Metropolis dynamics of an Ising chain with second-neighbour coupling

Each site of an infinite chain has a spin + or −. A configuration's weight has a factor 1/3 for each pair of equal neighbours, 2 for each equal pair at distance 2 and 4 for each + spin. Each site flips at the rate min(1, new weight/old weight). Bound the generator's gap Δ in equilibrium.

All bounds are rounded outwards (lower ones down, upper ones up). The percentage width comes from the printed bounds, as does the factor after “at least”, which is rounded down.

Minus the generator is H = Σhᵢ, where hᵢ flips site i (the dot), and is a projector times the sum g of its two rates:
context | + → − | − → + | g
++·++ | 9/16 | 1 | 25/16
++·+− −+·++ | 1 | 4/9 | 13/9
++·−+ +−·++ | 1/16 | 1 | 17/16
++·−− +−·+− −+·−+ −−·++ | 1/4 | 1 | 5/4
+−·−+ | 1/144 | 1 | 145/144
+−·−− −−·−+ | 1/36 | 1 | 37/36
−+·+− | 1 | 1/9 | 10/9
−+·−− −−·+− | 1 | 1 | 2
−−·−− | 1/9 | 1 | 10/9

Path coupling gives Δ ≥ κ if a one-site difference between two copies always heals faster, by κ, than it spreads. It spreads to a neighbour at the difference of that neighbour's two flip rates. The worst contexts, one for each net rate:
context | healing rate | spreading rates at offsets −2,−1,1,2 | net
+++−·−++− | 145/144 | 3/16, 5/9, 5/9, 3/4 | −25/24
+−+−·−++− | 145/144 | 1/48, 8/9, 5/9, 3/4 | −29/24
−++−·−+−− | 145/144 | 3/4, 5/9, 8/9, 1/12 | −61/48
−−++·++−− | 25/16 | 3/4, 3/4, 3/4, 3/4 | −23/16
−++−·−++− | 145/144 | 3/4, 5/9, 5/9, 3/4 | −77/48
So it fails.

On 2 free sites (in parentheses) between fixed ones, the slowest blocks of H are
++(++,+−,−+,−−)+− (and 1 more with this spectrum): [[225,−144,−81,0], [−64,73,0,−9], [−144,0,180,−36], [0,−144,−144,288]]/144, characteristic polynomial x(9216x³ − 49024x² + 80164x − 38709), eigenvalues 0, 0.870, 1.87, 2.57
++(++,+−,−+,−−)−− (and 1 more with this spectrum): [[45,−9,−36,0], [−36,45,0,−9], [−16,0,17,−1], [0,−36,−36,72]]/36, characteristic polynomial x(576x³ − 2864x² + 4444x − 2109), eigenvalues 0, 0.914, 1.70, 2.36
−+(++,+−,−+,−−)+−: [[72,−36,−36,0], [−16,25,0,−9], [−16,0,25,−9], [0,−36,−36,72]]/36, eigenvalues 0, 25/36, 2, 97/36
−+(++,+−,−+,−−)−− (and 1 more with this spectrum): [[45,−9,−36,0], [−36,72,0,−36], [−4,0,5,−1], [0,−36,−36,72]]/36, characteristic polynomial x(144x³ − 776x² + 1201x − 546), eigenvalues 0, 0.837, 1.47, 3.08

On 3 free sites, the slowest blocks of H are
++(+++,++−,+−+,+−−,−++,−+−,−−+,−−−)−− (and 1 more with this spectrum): [[261,−36,−144,0,−81,0,0,0], [−144,324,0,−36,0,−144,0,0], [−64,0,77,−4,0,0,−9,0], [0,−144,−144,324,0,0,0,−36], [−144,0,0,0,324,−144,−36,0], [0,−64,0,0,−144,212,0,−4], [0,0,−144,0,−144,0,304,−16], [0,0,0,−144,0,−144,−144,432]]/144, eigenvalues 0, 0.566, 1.70, 1.86, 1.95, …
−+(+++,++−,+−+,+−−,−++,−+−,−−+,−−−)−− (and 1 more with this spectrum): [[81,−9,−36,0,−36,0,0,0], [−36,81,0,−9,0,−36,0,0], [−16,0,26,−1,0,0,−9,0], [0,−36,−36,108,0,0,0,−36], [−16,0,0,0,61,−36,−9,0], [0,−4,0,0,−36,41,0,−1], [0,0,−36,0,−36,0,76,−4], [0,0,0,−36,0,−36,−36,108]]/36, eigenvalues 0, 0.503, 1.73, 1.90, 1.98, …

The transfer matrix on ++, +−, −+, −− is [[8,3,0,0], [0,0,24,1], [4,6,0,0], [0,0,12,2]]/3. From 9x⁴ − 30x³ − 128x² + 360x − 144 = 0 its top eigenvalue is 4.703, with left vector (1, 0.8621, 1.527, 0.07120) and right (1, 2.036, 1.149, 1.139). Unrounded, these give P(+++) = 0.123495, P(++−) = 0.094293, P(+−+) = 0.367114, P(+−−) = 0.015160, P(−++) = 0.094293, P(−+−) = 0.287981, P(−−+) = 0.015160, P(−−−) = 0.002504.

Upper bounds. A test function Σₓe^(ikx)uₓ gives Δ ≤ f/S, its Dirichlet form over its variance, per site. Below, [w] is 1 where the string w occurs and 0 elsewhere. For u = spin at k = π, f sums probability × rate × |change|² over one direction of each move that contributes: +(−→+)− 0.01516 × 1 × 4; ++(−→+)++ 0.02234 × 1 × 4; ++(−→+)+− 0.06822 × 4/9 × 4; −+(−→+)++ 0.06822 × 4/9 × 4; −+(−→+)+− 0.2083 × 1/9 × 4; −(−→+) 0.01766 × 1 × 4. S is the Fourier sum of the covariances at all distances, and both come from unrounded values. The best few distinct bounds from each length of string, with k the best multiple of π/2 or π/3 for each u:
u | mean | covariance at distance 0, 1, … | k | S | f | Δ ≤
spin | 0.200 | 0.960, −0.569, 0.522 | π | 6.863 | 0.5558 | 0.0810
[++] | 0.218 | 0.170, 0.0761, 0.0226 | 0 | 0.407 | 0.455 | 1.12
[+−] | 0.382 | 0.236, −0.146, 0.130 | π | 1.7274 | 0.16927 | 0.0980
[+−+] | 0.367 | 0.232, −0.135, 0.131 | π | 1.700 | 0.1401 | 0.0825
[−+−] | 0.288 | 0.205, −0.0829, 0.125 | π | 1.40 | 0.179 | 0.128
[+−+−] | 0.277 | 0.200, −0.0765, 0.124, −0.0765 | π | 1.38 | 0.191 | 0.139
Optimizing u on 3, 4, 5, 7, 9 sites (4, 8, 16, 64, 256 parameters, 0.4 s) gives Δ ≤ 0.0799, 0.0799, 0.0790, 0.0788, 0.0788 at k = π.

Lower bounds. Let εₘ be the least nonzero level of m consecutive terms with the worst fixed boundary. Terms more than 2 apart commute, so their products are ≥ 0, and ‖h‖ ≤ 2. Squaring the block and adding its translates, as Knabe did, then gives Δ ≥ (mεₘ − 2² × 2)/(m − 2), which no length below makes positive. More flexibly, a semidefinite program makes Σᵢⱼhᵢhⱼ/(m − |i − j|) − γΣhᵢ/m + Y⊗1 − 1⊗Y ≥ 0 on the block, where Y acts on the excited states of m − 1 terms, within each class of strings that they connect. Over all translates Y cancels and only distant products are missing, so H² ≥ γH and Δ ≥ γ.
m | largest matrix | εₘ ≥ | that boundary | unknowns in Y | γ | seconds
3 | 8 | 0.5028 | −+…−− | 96 | fails (≈ −0.081) | 0.04
4 | 16 | 0.3598 | −−…−− | 448 | 0.0400 | 0.2
5 | 32 | 0.3043 | −+…−− | 1920 | 0.0428 | 2
6 | 64 | 0.2419 | −−…−− | 7936 | 0.0684 | 89
7 | 128 | 0.2189 | ++…−− | – | not run | 0.1
8 | 256 | 0.1889 | −−…−− | – | not run | 0.5

What mattered at m = 5. Each version of that inequality is limited by a worst block state (uncertified), whose products at distance 0, 1, … add up to about the best γ, in units of its energy. With Y = 0 it has 12, 21, 34, 21, 12% of its energy on successive terms (averaged over degenerate states), whereas Y forces equal shares.
version | % of its energy in the leading contexts | products by distance | γ
Y = 0 | ++·++: 22, ++·+−: 20, −+·++: 20, +−·+−: 6, the rest: 32 | 1.427, −0.858, −0.706, 0.005, 0.003 | none
no products beyond distance 2 | ++·+−: 24, −+·++: 24, ++·++: 19, +−·+−: 9, the rest: 24 | 1.3838, −0.7758, −0.5679 | 0.0400
full | ++·+−: 24, −+·++: 24, ++·++: 18, +−·+−: 11, the rest: 23 | 1.3860, −0.7823, −0.5611, 0.0001, 0.0002 | 0.0428

So 0.0684 ≤ Δ ≤ 0.0788, a width of 13% of the upper bound. The level ε₈ exceeds Δ by a factor of at least 2.3.